Ground state of a quantum graph with one independent loop and seven Dirichlet ends

The wires are AB, AG, BC, BD, CE, DG, EF, FH, FI, AO, CO, DO, EO, GO, IO, IO of length 1. On each, the Hamiltonian is −d²/dx². At an end marked O, ψ = 0. At the vertices A to I, ψ is continuous and its outgoing slopes add up to zero. Bound the lowest level λ₁.

Bounds are rounded outwards (lower ones down, upper ones up), and the tabulated energies are rounded up. Gaps come from the printed bounds.

The total length is 16, and cutting FH would isolate a part from O, so rearrangement onto an interval with one free end gives λ₁ ≥ π²/1024 ≥ 0.00963.

The torsion function w solves −w″ = 1. Its vertex values, named after the vertices, obey Σ(own − neighbour's)/ℓ = Σℓ/2, summed over a vertex's wires, of lengths ℓ:

6A − 2B − 2G = 3
−2A + 6B − 2C − 2D = 3
−2B + 6C − 2E = 3
−2B + 6D − 2G = 3
−2C + 6E − 2F = 3
−2E + 6F − 2H − 2I = 3
−2A − 2D + 6G = 3
−2F + 2H = 1
−2F + 6I = 3

So (A, B, C, D, E, F, G, H, I) = (483, 619, 510, 483, 530, 699, 449, 826, 360)/254.

wire | ℓ | w, with x from the first end | maximum | ∫w | ∫w²
AB | 1 | 483/254 + 263x/254 − x²/2 | 2.437 at B | 2.253 | 5.100
AG | 1 | 483/254 + 93x/254 − x²/2 | 1.969 at x = 93/254 | 1.918 | 3.682
BC | 1 | 619/254 + 9x/127 − x²/2 | 2.440 at x = 9/127 | 2.306 | 5.333
BD | 1 | 619/254 − 9x/254 − x²/2 | 2.437 at B | 2.253 | 5.100
CE | 1 | 255/127 + 147x/254 − x²/2 | 2.175 at x = 147/254 | 2.131 | 4.541
DG | 1 | 483/254 + 93x/254 − x²/2 | 1.969 at x = 93/254 | 1.918 | 3.682
EF | 1 | 265/127 + 148x/127 − x²/2 | 2.752 at F | 2.503 | 6.301
FH | 1 | 699/254 + x − x²/2 | 3.252 at H | 3.085 | 9.541
FI | 1 | 699/254 − 106x/127 − x²/2 | 2.752 at F | 2.168 | 4.850
AO | 1 | 483/254 − 178x/127 − x²/2 | 1.902 at A | 1.034 | 1.372
CO | 1 | 255/127 − 383x/254 − x²/2 | 2.008 at C | 1.087 | 1.520
DO | 1 | 483/254 − 178x/127 − x²/2 | 1.902 at D | 1.034 | 1.372
EO | 1 | 265/127 − 403x/254 − x²/2 | 2.087 at E | 1.127 | 1.634
GO | 1 | 449/254 − 161x/127 − x²/2 | 1.768 at G | 0.967 | 1.197
IO | 1 | 180/127 − 233x/254 − x²/2 | 1.417 at I | 0.792 | 0.796
IO | 1 | 180/127 − 233x/254 − x²/2 | 1.417 at I | 0.792 | 0.796

For a positive function, the least value of −w″/w is a lower bound (Barta), so λ₁ ≥ 1/max w ≥ 0.3075. As a trial state, w gives λ₁ ≤ ∫w/∫w² ≈ 27.37/56.82, at most 0.4817.

Grounding one more vertex (ψ = 0 there) gives a lowest level of at most λ₂. The new torsion function peaks at 3.159 for A, 3.016 for B, 11/4 for C, 3.159 for D, 2.070 for E, 2.245 for F, 3.193 for G, 2.337 for H and 19/8 for I. With E grounded it has A = 33/19, B = 39/19, C = 45/38, D = 33/19, F = 3/2, G = 63/38, H = 2, I = 1 and peaks on AB and on BD, so Barta gives λ₂ ≥ 0.483.

The energy of w is 27.37/56.82 ≈ 0.4817, and its variance is 16/56.82 − 0.4817² ≈ 0.0496. Temple's bound is 0.4817 − 0.0496/(0.483 − 0.4817), which leaves nothing. Each further step solves −v″ = w and replaces w by v. The table gives its energy and variance, and Temple's bound both with λ₂ ≥ 0.483 and with λ₂ ≥ 0.623, which an exact count of levels proves.

step | upper | variance | lower, with 0.483 | with 0.623 | smaller gap/upper | time so far
1 | 0.48168 | 0.0496 | no bound | 0.1307 | 73% | <1 ms
2 | 0.46662 | 0.001872 | 0.3523 | 0.4546 | 2.6% | 3 ms
3 | 0.46246 | 0.00080 | 0.4235 | 0.4574 | 1.1% | 6 ms
4 | 0.46024 | 0.000435 | 0.4411 | 0.4575 | 0.60% | 8 ms

With the bound on λ₂ at 1.35 times the last energy, this converges slowly. On a wire of length ℓ, a solution of energy k² is fixed by its end values, which allows an exact count. The number of levels below k² is Σ⌊kℓ/π⌋ plus the number of negative Gaussian pivots of the vertex matrix with diagonal Σ cot kℓ and off-diagonals −1/sin kℓ.

Here every kℓ is below π, so only the pivots count.

k | pivots, A to I | count
0.6764 | 3.74, 3.05, 2.90, 2.66, 2.78, 2.82, 1.12, 0.312, 0.0021 | 0
0.6765 | 3.74, 3.05, 2.90, 2.66, 2.78, 2.82, 1.12, 0.311, −0.0026 | 1

The count alone gives 0.45751 ≤ λ₁ ≤ 0.45766.